Two-dimensional Be³⁺ in a strip of width 1, odd in x: a lower bound from the local energy, built term by term

An electron moves in the xz plane at distance r from a charge 4 fixed at the origin, and at distance ρ from the z axis. A hard wall confines it to ρ ≤ 0.5. E is the lowest level that is odd in x. In atomic units
  H = −∇²/2 + V, with V = −4/r.
A large variational calculation gives E ≈ 7.4637 (computed). The task is to prove a lower bound without a basis set.

The configurations are 0 ≤ ρ ≤ r with ρ ≤ 0.5. The lowest state is unique and has no nodes beyond those that its symmetry forces, so it is χ times a function of r and ρ², where χ = x. As ∇²χ = 0, ∇²(χf) = χΔf, where Δf = ∇²f + 2∇χ·∇f/χ. Then, off the axis,
  |∇r|² = 1, |∇ρ|² = 1, ∇r·∇ρ = ρ/r, Δr = 3/r, Δρ = 2/ρ.

The local energy of φ = χ exp(−S) is
  W = Hφ/φ = V + ΔS/2 − |∇S|²/2.
For any state ψ of this form, integration by parts gives ⟨ψ|H − W|ψ⟩ = ∫|∇ψ − ψ∇φ/φ|²/2 ≥ 0, so E ≥ inf W (Barta's inequality). Here S must be finite inside the region. It may have cusps, but no kink across a line, which would add a delta function to W. W is concave in the coefficients of S, so optimizing them is a convex problem with one constraint for each configuration, and only a few constraints are active. Adding a multiple of f to S changes W at the rate Δf/2 − ∇S·∇f. It can raise the best bound by at most its coefficient times the sum of these rates, weighted by the active constraints' Lagrange multipliers. Limits are for ε → 0⁺. Where W diverges, the constraint is that its leading coefficient is not negative, and the rates are those of that coefficient. The rates use the printed coefficients. Multipliers and optimized values are only computed. The multipliers add up to 1, apart from those where W diverges, and negligible ones are left out. “Proved” means that W ≥ the bound, with its denominators cleared, was verified rigorously for all configurations by Bernstein subdivision. Proved bounds are rounded down, and the gaps and their percentages come from the bounds and E as printed.

Start with S = αr + β ln(0.25 − ρ²), for which
  W = (3α − 8)/(2r) − α²/2 − 3β/(0.25 − ρ²) + 2αβρ²/(r(0.25 − ρ²)) − 2(β² + β)ρ²/(0.25 − ρ²)².
With β = −1 and α = 2.7, E ≥ 5.1 is proved, which leaves a gap of 2.4 to the computed E.
At the optimum, the active constraints are:
  (1) r = 0.3, ρ = 0.3 (perpendicular to the axis): W = −α²/2 + 15αβ/4 − 225β²/32 + 5α − 825β/32 − 40/3, multiplier 1
  (2) r = 0.5, ρ = 0.5 − ε (at the wall, perpendicular to the axis): ε²W → −β²/2 − β/2, multiplier 3.4
  (3) r = ε, ρ = 0 (at the origin, along the axis): εW → 3α/2 − 4, multiplier 0.94
Constraint (1) lies on r = ρ, where
  W = (3α − 8)/(2ρ) − 12β/(1 − 4ρ²) − 32βρ²/(1 − 4ρ²)² − (α − 8βρ/(1 − 4ρ²))²/2.

Each new term comes from a scan of simple ones, with constants sized from the variational wave function. Every candidate in turn is added, with all the coefficients roughly optimized, and one is picked by how much of the gap it closes, with a penalty for a long Δf. The other candidates shown are sampled afterwards, favouring those that gain, but leaving out any that beat it or nearly tie. Pairs of the candidates shown are tried too, though some may be skipped. A pair is kept only if it looks clearly better than those tried that include the term picked and have no tiny coefficient. The search also tries dropping a term that it added earlier, or changing any constant in it. These tries are reported only when they are adopted.

Round 1. About 60 candidates are tried for a term γf, including these:
  f = ρ²/(0.1 + r²), Δf = 6/(0.1 + r²) − 16ρ²/(0.1 + r²)² + 8r²ρ²/(0.1 + r²)³.
  f = ρ⁴/(r³(1 + r)), Δf = 20ρ²/(r³(1 + r)) − 21ρ⁴/(r⁵(1 + r)) − 5ρ⁴/(r⁴(1 + r)²) + 2ρ⁴/(r³(1 + r)³).
  f = ln(0.2 + r² − ρ²), Δf = 2/(0.2 + r² − ρ²) − 4r²/(0.2 + r² − ρ²)² + 4ρ²/(0.2 + r² − ρ²)².
  f = ρ⁶/r⁵, Δf = 42ρ⁴/r⁵ − 45ρ⁶/r⁷.
  f = ρ⁴/r², Δf = 20ρ²/r² − 16ρ⁴/r⁴.
  f = ρ⁴/(0.1 + r)⁴, Δf = 20ρ²/(0.1 + r)⁴ − 44ρ⁴/(r(0.1 + r)⁵) + 20ρ⁴/(0.1 + r)⁶.
  f = ρ⁴/(0.1 + r)², Δf = 20ρ²/(0.1 + r)² − 22ρ⁴/(r(0.1 + r)³) + 6ρ⁴/(0.1 + r)⁴.
With all the coefficients optimized again:
  f | rates at (1), (2), (3) | weighted sum | best γ | bound
  ρ²/(0.1 + r²) | −10, 0, 0 | −10 | −0.14 | 6.32
  ρ⁴/(r³(1 + r)) | −6.4, 0, 0 | −6.4 | −0.23 | 5.82
  ln(0.2 + r² − ρ²) | 5, 0, 0 | 5 | 0.27 | 6.56
  ρ⁶/r⁵ | −11, 0, 0 | −11 | −0.095 | 5.85
  ρ⁴/r² | −1.9, 0, 0 | −1.9 | −0.55 | 5.76
  ρ⁴/(0.1 + r)⁴ | −9.9, 0, 0 | −9.9 | −0.15 | 6.22
  ρ⁴/(0.1 + r)² | −0.79, 0, 0 | −0.79 | −1.1 | 5.40
Keep ln(0.2 + r² − ρ²), so that S = αr + β ln(0.25 − ρ²) + γ ln(0.2 + r² − ρ²).
With γ = 0.273, β = −1 and α = 2.67, E ≥ 6.55 is proved, which leaves a gap of 0.91.
At the optimum, the active constraints are:
  (1) r = 0.305, ρ = 0.305 (perpendicular to the axis): multiplier 0.6
  (2) r = 0.56, ρ = 0 (along the axis): multiplier 0.4
  (3) r = 0.5, ρ = 0.5 − ε (at the wall, perpendicular to the axis): ε²W → −β²/2 − β/2, multiplier 11
  (4) r = ε, ρ = 0 (at the origin, along the axis): εW → 3α/2 − 4, multiplier 0.8
Constraint (2) lies on ρ = 0, where
  W = (3α − 8)/(2r) − 12β + γ/(0.2 + r²) − 2γr²/(0.2 + r²)² − (α + 2γr/(0.2 + r²))²/2.

Round 2. About 60 candidates are tried for a term δf, including these:
  f = r²/(0.1 + r²), Δf = 80/(1 + 10r²)³.
  f = r²ρ²/(0.3 + r²), Δf = 6r²/(0.3 + r²) + 16ρ²/(0.3 + r²) − 24r²ρ²/(0.3 + r²)² + 8r⁴ρ²/(0.3 + r²)³.
  f = r², Δf = 8. It makes ε²W → −2δ² at r = 1/ε, ρ = 0, so δ = 0.
  f = ln(0.05 + r²), Δf = 8/(0.05 + r²) − 4r²/(0.05 + r²)².
  f = ρ²/(0.1 + r), Δf = 6/(0.1 + r) − 7ρ²/(r(0.1 + r)²) + 2ρ²/(0.1 + r)³.
  f = ρ²/(0.05 + r²), Δf = 6/(0.05 + r²) − 16ρ²/(0.05 + r²)² + 8r²ρ²/(0.05 + r²)³.
With all the coefficients optimized again:
  f | rates at (1), (2), (3), (4) | weighted sum | best δ | bound
  r²/(0.1 + r²) | −5.2, −1.6, 0, 0 | −3.8 | −0.12 | 6.76
  r²ρ²/(0.3 + r²) | 0.32, 1.5, 0, 0 | 0.79 | 0.67 | 6.72
  ln(0.05 + r²) | −9.1, −3.8, 0, 0 | −7.0 | −0.097 | 6.71
  ρ²/(0.1 + r) | −3.9, 4.5, 0, 0 | −0.54 | −0.044 | 6.57
  ρ²/(0.05 + r²) | −13, 8.3, 0, 0 | −4.5 | −0.039 | 6.69
Keep r²/(0.1 + r²), so that S = αr + β ln(0.25 − ρ²) + γ ln(0.2 + r² − ρ²) + δr²/(0.1 + r²).
With δ = −0.1, γ = 0.253, β = −1 and α = 2.8, E ≥ 6.75 is proved, which leaves a gap of 0.71.
At the optimum, the active constraints are:
  (1) r = 0.7, ρ = 0 (along the axis): multiplier 0.41
  (2) r = 0.303, ρ = 0.303 (perpendicular to the axis): multiplier 0.38
  (3) r = 0.163, ρ = 0.163 (perpendicular to the axis): multiplier 0.21
  (4) r = 0.5, ρ = 0.5 − ε (at the wall, perpendicular to the axis): ε²W → −β²/2 − β/2, multiplier 14

Round 3. Try other constants in the term ln(0.2 + r² − ρ²), written as ln(k + r² − ρ²):
  k = 0.03: 6.45
  k = 0.1: 6.95
  k = 0.5: 6.39
  k = 1: 6.17
Keep k = 0.1, so that S = αr + β ln(0.25 − ρ²) + γ ln(0.1 + r² − ρ²) + δr²/(0.1 + r²).
With δ = −0.22, γ = 0.167, β = −1 and α = 3.04, E ≥ 6.94 is proved, which leaves a gap of 0.52.

So far, S = 3.04r − ln(0.25 − ρ²) + 0.167 ln(0.1 + r² − ρ²) − 0.22r²/(0.1 + r²)
gives E ≥ 6.94. The gap is 22% of the first one.

The search went further. Those steps are left out, as each gained little or was not proved, but they did lead to a better bound. The best one proved is E ≥ 7, which leaves a gap of 0.46, and comes from
  S = 2.87r − ln(0.25 − ρ²) + 0.17 ln(0.1 + r² − ρ²) − 0.15r²/(0.1 + r²) + 0.5ρ⁴.